The one-dimensional soft-Coulomb model of [He–Li–H]²⁺

Four electrons on a continuous line repel by w(r) = 1/√(r² + 0.5625), in atomic units. Fixed nuclei of charges 2, 3 and 1 at x = −1.75, 0.25 and 1.75 attract each with v(x) = −2/√((x + 1.75)² + 0.5625) − 3/√((x − 0.25)² + 0.5625) − 1/√((x − 1.75)² + 0.5625). E is the lowest singlet, and E′ the lowest triplet. Nuclear repulsion is not included.

Bounds, including those on v, orbital energies and Onsager's cost, are rounded outwards (lower ones down, upper ones up). Gaps and the percentage recovered come from the printed numbers.

Cutting the line at ±9 with Neumann conditions can only lower E, and v ≥ −0.691 outside. With one, two, three or four electrons out there, their repulsion dropped and the rest bounded as below, the energy is at least −10.942 − 0.691 = −11.633, −8.424 − 2 × 0.691 = −9.806, −4.678 − 3 × 0.691 = −6.751 or −4 × 0.691 = −2.764. So a lower bound for |x| < 9 holds on the whole line, up to −11.633.

At the nuclei, v(−1.75) = −8/3 − 3/√4.5625 − 1/√12.8125 = −4.351, v(0.25) = −2/√4.5625 − 4 − 1/√2.8125 = −5.533 and v(1.75) = −2/√12.8125 − 3/√2.8125 − 4/3 = −3.681. Inside the cuts, orbitals 1 to 5 have energies of at least −4.678, −3.717, −2.978, −2.217, −1.644. Dropping w gives E ≥ −2 × 4.678 − 2 × 3.717 = −16.790.

Onsager: w is positive definite, so the four electrons with countercharges 1.3, 1.6 and 0.7 at −1.75, 0.25 and 1.75 have energy ≥ 0, self-terms included. In place of their repulsion, v becomes −0.7/√((x + 1.75)² + 0.5625) − 1.4/√((x − 0.25)² + 0.5625) − 0.3/√((x − 1.75)² + 0.5625), at a cost of ½(4 + 1.3² + 1.6² + 0.7²)w(0) + 1.12w(1.5) + 2.08w(2) + 0.91w(3.5) ≤ 7.723. The new levels inside the cuts give E ≥ −2 × 1.836 − 2 × 1.213 − 7.723 = −13.821, recovering 73% of w's effect (about 4.06).

A preliminary trial state gives E ≤ −12.72. Bazley's inequality w ≥ P[P(w + c)⁻¹P]⁻¹P − c holds for any projection P and shift c > 0. If P keeps the orbital products with energy under the cutoff −12.72 + 6c, all others stay at or above −12.72, and a finite matrix gives the bound. Projected singly, the pairs in the orbitals (1,1,2,2), even or odd under exchange, would trade means for harmonic means:
pair | number | ⟨w⟩ | 1/⟨1/(w + 0.2)⟩ − 0.2
(1,1) even | 1 | 0.975 | 0.894
(1,2) odd | 3 | 0.706 − 0.127 ≈ 0.579 | 0.529
(1,2) even | 1 | 0.706 + 0.127 ≈ 0.833 | 0.729
(2,2) even | 1 | 0.772 | 0.625
First order is about −16.790 + 0.975 + 3 × 0.579 + 0.833 + 0.772 ≈ −12.473. The cutoff −11.52 keeps 91 singlets and gives −12.750. The best trial state's main configurations in the first eight orbitals have these uncertified weights.
orbitals | energy | in that matrix's lowest state | in the best trial state
(1,1,2,2) | −2 × 4.678 − 2 × 3.717 = −16.790 | 0.8430 | 0.8375
(1,1,2,4) | −2 × 4.678 − 3.717 − 2.217 = −15.290 | 0.0896 | 0.0921
(1,2,2,3) | −4.678 − 2 × 3.717 − 2.978 = −15.090 | 0.0482 | 0.0496
(1,1,3,3) | −2 × 4.678 − 2 × 2.978 = −15.312 | 0.0134 | 0.0139
(1,1,2,3) | −2 × 4.678 − 3.717 − 2.978 = −16.051 | 0.0018 | 0.0016
(1,2,3,3) | −4.678 − 3.717 − 2 × 2.978 = −14.351 | 0.0007 | 0.0007
(1,1,2,5) | −2 × 4.678 − 3.717 − 1.644 = −14.717 | 0.0006 | 0.0006
all others | – | 0.0027 | 0.0040

Rayleigh–Ritz with walls at ±9 gives upper bounds, and gaps are relative to w's effect, 4.06.
c | cutoff | Neumann states | lower | upper | gap | time
0.2 | −11.52 | 91 | −12.750 | −12.726 | 0.59% | 0.20 s
0.5 | −9.72 | 292 | −12.7367 | −12.7282 | 0.21% | 0.37 s
1 | −6.72 | 1276 | −12.7314 | −12.7291 | 0.057% | 2.2 s
So −12.7314 ≤ E ≤ −12.7291. The trial state has ⟨Σw⟩ ≈ 3.80 and largest natural occupations 1.994, 1.963, 0.036, 0.006, with 1.599, 1.696 and 0.705 electrons nearest to x = −1.75, 0.25 and 1.75.

The same method encloses the other state.
state | bound without w (inside the cuts) | main orbitals and weight | lower | upper | minus E
lowest triplet | −16.051 | (1,1,2,3), 84% | −12.3165 | −12.3115 | [0.4126, 0.4199]

Moving the three nuclei gives:
spacings | nuclear repulsion | that plus E | E′ − E
1, 0.5 | 3w(0.5) + 6w(1) + 2w(1.5) = 9.3208 | [−5.7284, −5.7244] | [0.7197, 0.7315]
1.5, 1 | 3w(1) + 6w(1.5) + 2w(2.5) = 6.7440 | [−7.1252, −7.1192] | [0.6052, 0.6174]
2, 1.5 | 3w(1.5) + 6w(2) + 2w(3.5) = 5.15659 | [−7.5749, −7.5725] | [0.4126, 0.4199]
2.5, 2 | 3w(2) + 6w(2.5) + 2w(4.5) = 4.1417 | [−7.6721, −7.6646] | [0.2508, 0.2659]
3.5, 3 | 3w(3) + 6w(3.5) + 2w(6.5) = 2.9520 | [−7.676, −7.659] | [0.098, 0.130]